Sharing out the kinetic energy in He₂H₆⁹⁺ as a piece of the triangular lattice

Nuclei 1–8, of charges 2, 1, 1, 1, 1, 1, 1, 2, are fixed in the xy plane at (0,1), (1,0), (1,2), (2,1), (2,3), (3,0), (3,2) and (4,1), with x in units of 0.25 and y in units of 0.25√3. An electron in ℝ³, at distances r₁, …, r₈ from them, has H = −½Δ − 2/r₁ − 1/r₂ − … − 1/r₇ − 2/r₈ in atomic units. How well do fragments of fewer than 8 nuclei bound its ground energy E from below?

Bounds are rounded outwards (lower ones down, upper ones up). Gaps, and the percentages of them closed, come from the printed bounds.

The point group C₂v makes the sites within {1,8}, {2,6} and {3,7} equivalent. The distances are
site | to 1 | to 2 | to 3 | to 4 | to 5 | to 6 | to 7 | to 8
1 | 0 | 0.5 | 0.5 | 0.5 | 1 | 0.866 | 0.866 | 1
2 | 0.5 | 0 | 0.866 | 0.5 | 1.32 | 0.5 | 1 | 0.866
3 | 0.5 | 0.866 | 0 | 0.5 | 0.5 | 1 | 0.5 | 0.866
4 | 0.5 | 0.5 | 0.5 | 0 | 0.866 | 0.5 | 0.5 | 0.5
5 | 1 | 1.32 | 0.5 | 0.866 | 0 | 1.32 | 0.5 | 1

If H is an average of Hamiltonians with charges on fewer sites, E is at least the average of their ground energies, since H's ground state is a trial state for each of these fragments. If each fragment's weight is shared among its images under C₂v, it's enough to match the total charges 4 on {1,8}, 2 on {2,6}, 2 on {3,7}, 1 on {4} and 1 on {5}. Single atoms do best with charge 10 each and the weights 2/5, 1/5, 1/5, 1/10 and 1/10, which gives E ≥ −50. For more sites, a search with linear programs picks weights, and charges in steps of 0.5. Beyond pairs it skips some sets of sites, favouring the most spread out. Pairs are certified in spheroidal coordinates, larger fragments by Birman–Schwinger.

With nearest-neighbour pairs:
−½Δ − 5/r₁ − 5/r₂ (sites 0.5 apart) ≥ −24.85, weight 2/5
−½Δ − 5/r₁ − 5/r₃ (sites 0.5 apart) ≥ −24.85, weight 1/5
−½Δ − 5/r₁ − 5/r₄ (sites 0.5 apart) ≥ −24.85, weight 1/5
−½Δ − 5/r₃ − 5/r₅ (sites 0.5 apart) ≥ −24.85, weight 1/5
The charges add up: (2/5)(5) + (1/5)(5) + (1/5)(5) = 4 on {1,8}; (2/5)(5) = 2 on {2,6}; (1/5)(5) + (1/5)(5) = 2 on {3,7}; (1/5)(5) = 1 on {4}; (1/5)(5) = 1 on {5}. So E ≥ −(2/5)(24.85) − (1/5)(24.85) − (1/5)(24.85) − (1/5)(24.85) ≥ −24.85.

With all pairs:
−½Δ − 5/r₁ − 5/r₈ (sites 1 apart) ≥ −18.12, weight 2/5
−½Δ − 5/r₂ − 5/r₇ (sites 1 apart) ≥ −18.12, weight 2/5
−½Δ − 5/r₄ − 5/r₅ (sites 0.866 apart) ≥ −19.22, weight 1/5
The charges add up: (2/5)(10) = 4 on {1,8}; (2/5)(5) = 2 on {2,6}; (2/5)(5) = 2 on {3,7}; (1/5)(5) = 1 on {4}; (1/5)(5) = 1 on {5}. So E ≥ −(2/5)(18.12) − (2/5)(18.12) − (1/5)(19.22) ≥ −18.34.

With triples:
−½Δ − 2/r₁ − 3/r₄ − 3/r₅ (sites 0.5, 1, 0.866 apart) ≥ −12.30, weight 1/29
−½Δ − 2/r₁ − 3.5/r₄ − 3.5/r₅ ≥ −14.62, weight 32/203
−½Δ − 3/r₁ − 2.5/r₄ − 3/r₈ (sites 0.5, 1, 0.5 apart) ≥ −14.59, weight 4/29
−½Δ − 4/r₁ − 3.5/r₅ − 4/r₈ (sites 1, 1, 1 apart) ≥ −16.74, weight 20/203
−½Δ − 3.5/r₁ − 3.5/r₆ − 3.5/r₇ (sites 0.866, 0.866, 0.866 apart) ≥ −16.12, weight 4/7
The charges add up: (1/29)(2) + (32/203)(2) + (4/29)(6) + (20/203)(8) + (4/7)(3.5) = 4 on {1,8}; (4/7)(3.5) = 2 on {2,6}; (4/7)(3.5) = 2 on {3,7}; (1/29)(3) + (32/203)(3.5) + (4/29)(2.5) = 1 on {4}; (1/29)(3) + (32/203)(3.5) + (20/203)(3.5) = 1 on {5}. So E ≥ −(1/29)(12.30) − (32/203)(14.62) − (4/29)(14.59) − (20/203)(16.74) − (4/7)(16.12) ≥ −15.61.

With quadruples:
−½Δ − 3/r₁ − 1/r₃ − 3.5/r₆ − 3/r₇ (sites 0.5, 0.866, 0.866, 1, 0.5, 0.866 apart) ≥ −15.93, weight 1/2
−½Δ − 2.5/r₁ − 2/r₄ − 3/r₅ − 3/r₆ (sites 0.5, 1, 0.866, 0.866, 0.5, 1.32 apart) ≥ −15.54, weight 1/24
−½Δ − 2.5/r₁ − 2/r₄ − 3.5/r₅ − 3/r₆ ≥ −16.13, weight 1/24
−½Δ − 2.5/r₁ − 2/r₄ − 1.5/r₅ − 2.5/r₈ (sites 0.5, 1, 1, 0.866, 0.5, 1 apart) ≥ −12.69, weight 5/24
−½Δ − 3/r₁ − 2/r₄ − 2/r₅ − 3/r₈ ≥ −15.37, weight 5/24
The charges add up: (1/2)(3) + (1/24)(2.5) + (1/24)(2.5) + (5/24)(5) + (5/24)(6) = 4 on {1,8}; (1/2)(3.5) + (1/24)(3) + (1/24)(3) = 2 on {2,6}; (1/2)(4) = 2 on {3,7}; (1/24)(2) + (1/24)(2) + (5/24)(2) + (5/24)(2) = 1 on {4}; (1/24)(3) + (1/24)(3.5) + (5/24)(1.5) + (5/24)(2) = 1 on {5}. So E ≥ −(1/2)(15.93) − (1/24)(15.54) − (1/24)(16.13) − (5/24)(12.69) − (5/24)(15.37) ≥ −15.14.

All 8 nuclei together, with 11 Sturmian shells each, give −14.5708 ≤ E ≤ −14.5615 in 1.9 s. Gaps are measured from −14.5615.
fragments | site sets tried | lower | gap/(−E) | previous gap closed | added time
atoms | 5 | −50 | 243% | – | –
nearest-neighbour pairs | 8 | −24.85 | 71% | 71% | 0.2 s
all pairs | 16 | −18.34 | 26% | 63% | 0.6 s
triples | 16 | −15.61 | 7.2% | 72% | 14 s
quadruples | 12 | −15.14 | 4.0% | 45% | 33 s

By weight, the chosen pairs are 0.973 apart, against 0.739 over all 28 pairs. Searching again without one pair and its equivalents takes −18.34 to −19.22 for {1,8}, −19.11 for {4,5} and −18.78 for {2,7}. The pair bound lets each fragment choose its own state, with these uncertified moments:
state | ⟨−½Δ⟩ | ⟨1/r⟩ at 1,8 | ⟨1/r⟩ at 2,6 | ⟨1/r⟩ at 3,7 | ⟨1/r⟩ at 4 | ⟨1/r⟩ at 5
{1,8}, charges 5, 5 | 11.0 | 2.91 | – | – | – | –
{2,7}, charges 5, 5 | 11.0 | – | 2.91 | 2.91 | – | –
{4,5}, charges 5, 5 | 10.9 | – | – | – | 3.01 | 3.01
all 8 | 4.3 | 1.93 | 1.73 | 1.93 | 2.64 | 1.23
On average they pay 11.0 of kinetic energy for 29.3 of attraction, where the real state pays 4.3 for 18.9.